Sums of squares for the interacting cluster chain

Each site n ∈ ℤ has a spin ½, with Pauli matrices Xₙ, Yₙ, Zₙ, and

H = Σₙ [−XₙZₙ₊₁Xₙ₊₂ − 1.5 Zₙ − ZₙZₙ₊₁].

Bound the ground-state energy per site, e, by writing H as a constant plus squares.

Bounds are rounded outwards (lower ones down, upper ones up), but values after ≈ are rounded to the nearest. Gaps come from the printed numbers.

Term by term, e ≥ −3.5. Anticommuting terms do better: (−X₁Z₂X₃ − 1.5Z₁)² = 3.25, which leaves −Z₁Z₂, so e ≥ −√3.25 − 1 ≥ −2.803.

A square A†A has a nonnegative mean, and a Pauli string's lies in [−1, 1]. Write ≃ for equality once summed over translates.
A = 3 − 2Z₁ − Z₁Z₂ − X₁Z₂X₃ has A†A = 15 − 12Z₁ + 4Z₂ − 6Z₁Z₂ − 6X₁Z₂X₃ ≃ 15 − 8Z₁ − 6Z₁Z₂ − 6X₁Z₂X₃.
The summand of H is then ≃ (1/6) A†A − 5/2 − (1/6) Z₁, so e ≥ −5/2 − 1/6 = −8/3 ≈ −2.6667.

A better choice:
B = 6 − 8Z₂Z₃ + 10iX₁Y₃ − 9Y₁Y₃ has B†B = 281 − 180Z₁ − 96Z₂Z₃ − 108Y₁Y₃ − 160X₁Z₂X₃ ≃ 281 − 180Z₁ − 96Z₁Z₂ − 108Y₁Y₃ − 160X₁Z₂X₃.
C = 12 − 8Z₃ − 4Z₂Z₃ + 2Y₁Y₃ − 3X₃Z₄X₅ has C†C = 237 + 64Z₂ − 192Z₃ − 96Z₂Z₃ + 48Y₁Y₃ − 72X₃Z₄X₅ ≃ 237 − 128Z₁ − 96Z₁Z₂ + 48Y₁Y₃ − 72X₁Z₂X₃.
The summand of H is then ≃ 0.00311 B†B + 0.00699 C†C − 2.53054 − 0.04548 Z₁ − 0.0304 Z₁Z₂ + 0.00036 Y₁Y₃ + 0.00088 X₁Z₂X₃, so e ≥ −2.53054 − 0.04548 − 0.0304 − 0.00036 − 0.00088 = −2.60766.

Matrix-product states of bond dimension χ give e ≤ −2.535 (χ = 2), −2.57248 (χ = 4) and −2.57250 (χ = 8 to 32). From its unrounded means, the best has ⟨B†B⟩ = 4.06 and ⟨C†C⟩ = 2.7. With their weights these contribute 0.0126 + 0.0189 = 0.0315 to its excess of about 0.0352 over −2.60766, and the leftover strings the rest. The best product state found has −2.50000, which puts the correlation energy at about 0.07250. Gaps to −2.57250 below are fractions of that.

A semidefinite program finds the best squares built from all strings, of limited length, in a window of sites, with leftover terms of H bounded by their size:

most factors | most sites spanned | window | strings | e ≥ | gap | time
1 | 1 | 4 | 13 | −3.5 | 13× | 0.02 s
1 | 1 | 12 | 37 | −3.5 | 13× | 0.03 s
2 | 2 | 4 | 40 | −2.644 | 99% | 0.03 s
2 | 2 | 10 | 112 | −2.5750 | 3.4% | 0.09 s
2 | 3 | 6 | 100 | −2.583 | 14% | 0.04 s
3 | 3 | 4 | 112 | −2.644 | 99% | 0.03 s
3 | 3 | 6 | 208 | −2.583 | 14% | 0.1 s
2 | 3 | 10 | 184 | −2.5736 | 1.5% | 0.1 s
3 | 3 | 8 | 304 | −2.5745 | 2.8% | 0.7 s
3 | 3 | 12 | 496 | −2.57271 | 0.29% | 7 s
3 | 4 | 6 | 397 | −2.583 | 14% | 0.7 s
4 | 4 | 6 | 640 | −2.583 | 14% | 3 s

So −2.57271 ≤ e ≤ −2.57250. The lower bound comes from the row (3, 3, 12), by a separate certificate that is not printed. The row (2, 3, 10) falls from −2.5736 to −2.5751 when the squares may not use Yₙ anywhere, −2.5749 without Xₙ, −2.5738 without YₙZₙ₊₁, −2.5738 without ZₙYₙ₊₁, −2.5738 without ZₙXₙ₊₁, −2.5738 without XₙZₙ₊₁, −2.5737 without XₙXₙ₊₁ and −2.5737 without XₙYₙ₊₁. Other strings, which it uses no more than these, were not tested.

uncertified mean | best row's optimum | trial state
XₙZₙ₊₁Xₙ₊₂ | 0.148 | 0.147
Zₙ | 0.978 | 0.978
ZₙZₙ₊₁ | 0.957 | 0.958
YₙYₙ₊₂ | −0.136 | −0.136